A donor in an oblate valley

The masses along x, y and z are 1, 1 and 0.2. In effective atomic units H = ½p_x² + ½p_y² + 2.5p_z² − 1/r. Enclose E, the second level with L_z = m = 0 and even parity under z → −z, in the 3D continuum.

Bounds are rounded outwards (lower ones down, upper ones up), and each ε up to which W ≥ 0 is proved is rounded down. Gaps and percentages come from the printed numbers.

Lowering every inverse mass to 1 leaves a Coulomb level with n = 2, so E ≥ −1/(2·1·2²) ≥ −0.12500.

To prove E ≥ ε, show that H − ε has at most one negative eigenvalue. For a share t of the kinetic energy, write H − ε = [t(p² + λ²)/2 − 1/r] + W. The bracket is diagonal in the Sturmians, which are Coulomb functions with the common exponent λ and ⟨1/r⟩ = 1. Its entries are tλn − 1, with n = radial nodes + ℓ + 1, so only the first few are negative. W is a sum of squares ‖Xψ‖². Projecting each Xψ on a few Sturmians can only lower it, and leaves a finite matrix (Bazley–Fox).

Take t = 1, λ = 0.41 and ε = −0.08406, so that W = 2p_z² + 0.00001. Drop the last term, which is positive. Let c₁ to c₁₂ be ψ's coefficients on (nℓ) = 1s, 2s, 3s, 3d, 4s, 4d, 5s, 5d, 5g, 6s, 6d, 6g. The bracket is nonnegative on all others, and on these it gives
  −0.59c₁² − 0.18c₂² + 0.23c₃² + 0.23c₄² + 0.64c₅² + 0.64c₆² + 1.05c₇² + 1.05c₈² + 1.05c₉² + 1.46c₁₀² + 1.46c₁₁² + 1.46c₁₂².
Projected on n ≤ 5, the term in p_z² adds
  0.2655(c₁ + (31√2/68)c₂ − (3√3/34)c₃ − (21√6/34)c₄ − (4/17)c₅ − (14/17)c₆ − (5√5/34)c₇ − (5√14/34)c₈ − (5√6/68)c₁₀ − (√21/17)c₁₁)²
  + 0.3738(c₂ + (25√6/93)c₃ + (10√3/93)c₄ − (8√2/31)c₅ − (28√2/31)c₆ − (5√10/31)c₇ − (10√7/31)c₈ − (5√3/31)c₁₀ − (2√42/31)c₁₁)²
  + 0.4409(c₃ + (√2/5)c₄ + (3√3/10)c₅ + (3√3/25)c₆ − (√15/5)c₇ − (√42/5)c₈ − (3√2/10)c₁₀ − (6√7/25)c₁₁)²
  + 0.6150(c₄ + (2√6/15)c₆ − (√21/21)c₈ − (8√105/63)c₉ − (√14/35)c₁₁ − (4√42/63)c₁₂)²
  + 0.4100(c₅ + (2/5)c₆ − (√6/3)c₁₀ − (4√21/15)c₁₁)²
  + 0.5904(c₆ − (√21/14)c₁₁ − (10√7/21)c₁₂)².
The sum has the diagonal −0.325, 0.304, 0.839, 1.50, 1.23, 2.17, 1.44, 2.17, 2.09, 1.85, 2.40, 2.50. Eliminating c₁₂ down to c₁ gives the pivots 2.50, 2.38, 1.71, 2.05, 2.01, 1.23, 1.78, 0.967, 1.12, 0.472, 0.018, −0.612. With only one negative pivot, E ≥ −0.08406.

Now every square is projected on n ≤ N + 1 and ℓ ≤ max ℓ + 1. The upper bound is Rayleigh–Ritz's on n ≤ N, with its own λ, and both are checked in interval arithmetic.
N | max ℓ | functions | λ | t | lower | upper | gap/binding | seconds, given λ
2 | 1 | 2 | 0.45 | 0.93 | −0.095 | −0.053 | 0.57 | 0.04
3 | 2 | 4 | 0.4 | 0.99997 | −0.091 | −0.059 | 0.44 | 0.04
5 | 4 | 9 | 0.4 | 0.98 | −0.0791 | −0.0697 | 0.13 | 0.05
7 | 6 | 16 | 0.4 | 0.94 | −0.0759 | −0.07237 | 0.048 | 0.04
10 | 9 | 30 | 0.4 | 0.92 | −0.07424 | −0.07317 | 0.015 | 0.05
14 | 10 | 54 | 0.8 | 0.22 | −0.07361 | −0.073276 | 0.0046 | 0.06
20 | 12 | 98 | 1 | 0.14 | −0.073395 | −0.0733068 | 0.0012 | 0.07
28 | 15 | 168 | 1.2 | 0.1 | −0.073336 | −0.0733108 | 3.4e-4 | 0.1
40 | 19 | 310 | 1.5 | 0.065 | −0.0733179 | −0.0733115 | 8.7e-5 | 0.2
56 | 24 | 572 | 2 | 0.036 | −0.0733135 | −0.0733116 | 2.6e-5 | 0.6
The binding energy obeys 0.0733116 ≤ −E ≤ 0.0733135, and relative gaps use its lower end. The earlier lower bounds fall short of the best upper one by 71% (heaviest mass) and 15% (the worked projection).

At N = 40 and ε = −0.0733179, W = 0.4675(p_x² + p_y²) + 2.4675p_z² + 0.0001929. Without the term in p_x² + p_y², the bound is −0.40; without p_z², the bound is −0.36.

Keeping only the lowest angular momenta, at N = 40 and the same λ, with t searched afresh:
max ℓ | its weight in ψ at N = 56 (uncertified) | lower | upper
0 | 0.9150 | −0.158 | −0.053
2 | 0.0738 | −0.109 | −0.0692
4 | 0.0096 | −0.085 | −0.0726
6 | 0.0014 | −0.07344 | −0.07320
8 | 1.9e-4 | −0.073334 | −0.073295

At N = 40 and λ = 1.5, a small t leaves more Sturmians with tλn < 1, and a large t makes W ≥ 0 fail sooner:
t | 1/(tλ) | W ≥ 0 is proved up to ε = | lower
0.007 | 95.2 | −0.00788 | none found
0.02 | 33.3 | −0.02250 | none found
0.04 | 16.7 | −0.04500 | −0.073327
0.065 | 10.3 | −0.07313 | −0.0733179
0.13 | 5.13 | −0.14625 | −0.1463

The best Ritz function's moments (uncertified) are ⟨1/r⟩ ≈ 0.147, ⟨x² + y²⟩ ≈ 66.5, ⟨z²⟩ ≈ 57.4, ⟨p_x² + p_y²⟩ ≈ 0.0957 and ⟨p_z²⟩ ≈ 0.0102.

Other levels, bounded the same way:
sector | level | lower | upper | level − E ≥ | ≤
m = 0, odd in z | 1 | −0.042784 | −0.042782 | 0.030527 | 0.030532
m = 1, even in z | 1 | −0.083655 | −0.083650 | −0.010344 | −0.010336
m = 1, odd in z | 1 | −0.024572 | −0.024570 | 0.048739 | 0.048744
m = 0, even in z | 1 | −0.269355 | −0.269334 | −0.196044 | −0.196020

Varying the mass along z:
mass along z | binding at least | at most
0.06 | 0.046799 | 0.046804
0.14 | 0.064618 | 0.064621
0.2 | 0.073311 | 0.073314
0.28 | 0.082237 | 0.082245